Extinction rate of a population with infection, one-way infection, erosion and triplet annihilation

Each site of an infinite chain is empty (0) or holds a particle (1). Strings of adjacent sites change as follows:
1 → 0 at rate 1
10 → 11 and 01 → 11 at rate 0.25 each
10 → 11 at rate 0.25
10 → 00 and 01 → 00 at rate 1.5 each
111 → 000 at rate 0.5
Bound the gap α above the empty state: the supremum of the rates at which the mean particle number decays exponentially from every finite start.

Bounds are rounded outwards (lower ones down, upper ones up). Percentages come from the printed bounds.

Let [w] count the occurrences of a pattern w, with * for any site, and let a prime denote the expected rate of change. Empty sites can be eliminated, as in [10] = [1] − [11]. Then
[1]′ = −3.25[1] + 2.25[11] − 1.5[111]
[11]′ = 0.75[1] − 5.75[11] + 0.75[1*1] + 1.25[111] − [1111]
[1*1]′ = 0.75[11] − 8[1*1] + 1.75[111] + 0.75[1**1] + 1.25[1*11] + [11*1] − [1111] − 0.5[1*111] − 0.5[111*1]
[111]′ = 0.75[11] + 0.75[1*1] − 8[111] + 0.5[1*11] + 0.25[11*1] + 1.25[1111] − [11111]

Lower bounds. These equations need not close. It is enough to find a combination F, at least a multiple of the particle number, with F′ ≤ −γF in every finite configuration; then α ≥ γ.
- F = [1] has F′ = −3.25[1] + 2.25[11] − 1.5[111]. On the configurations 1, 11, 101, 111, 1001, 1011, 1101, 1111, −F′/F is 3.25, 2.13, 3.25, 2.25, 3.25, 2.50, 2.50, 2.31. In general −F′ − 2.12F = 0.005[1] + 1.125[010] + 0.375[111] ≥ 0, so α ≥ 2.12.
- F = 2[1] + [11] has F′ = −5.75[1] − 1.25[11] + 0.75[1*1] − 1.75[111] − [1111]. On the configurations 1, 11, 101, 111, 1001, 1011, 1101, 1111, −F′/F is 2.88, 2.55, 2.69, 2.59, 2.88, 2.54, 2.54, 2.70. In general −F′ − 2.4F = 0.75[001] + 0.2[010] + 0.8[111] + [1111] ≥ 0, so α ≥ 2.4.
- F = 12[1] + 9[11] + [1*1] − 2[111] = 12[1] + 8[11] + [011] + [101] has F′ = −32.25[1] − 25.5[11] − 2.75[1*1] + 11[111] + 0.75[1**1] + 0.25[1*11] + 0.5[11*1] − 12.5[1111] − 0.5[1*111] − 0.5[111*1] + 2[11111]. On the configurations 1, 11, 101, 111, 1001, 1011, 1101, 1111, −F′/F is 2.69, 2.73, 2.69, 2.63, 2.66, 2.70, 2.69, 2.74. In general −F′ − 2.61F = 0.06[01] + 0.12[010] + 0.75[0001] + 0.36[0011] + 0.75[0101] + 1.7[0110] + 0.14[1010] + 7.3[1111] + 0.5[00110] + 0.5[01100] + [01111] ≥ 0, so α ≥ 2.61.

Upper bounds. Ending the process once its particles span more than 3 sites only speeds the decay. The shapes 1, 11, 101, 111 then have the generator G = [[−4.75,0.75,0,0], [5,−5.75,0,0.75], [8,0,−9.5,0.75], [0,5,1,−7.25]]. The vector f = (2, 5, 3, 6) has −Gf = (5.75, 14.25, 8, 15.5) ≤ 2.88f, so α ≤ 2.88. Widths 2, 4, 6, 9, 12 with f optimized give 3.25, 2.730, 2.6996, 2.69830, 2.69829 (the last in 5 s).

An F with F′ ≥ −γF likewise gives α ≤ γ. Linear programs over the patterns up to each length, verified in integers, give:
length | α ≥ | α ≤ | seconds
1 | 2.12 | 3.25 | 0.2
2 | 2.42 | 2.94 | 0.2
3 | 2.633 | 2.731 | 0.2
4 | 2.687 | 2.6994 | 0.2
5 | 2.6961 | 2.69833 | 0.4
6 | 2.69789 | 2.69830 | 0.8
8 | 2.69827 | 2.69829 | 25

So 2.69827 ≤ α ≤ 2.69829, a width of under 0.001% of the upper bound. Counts of single sites reach 79% of the upper bound.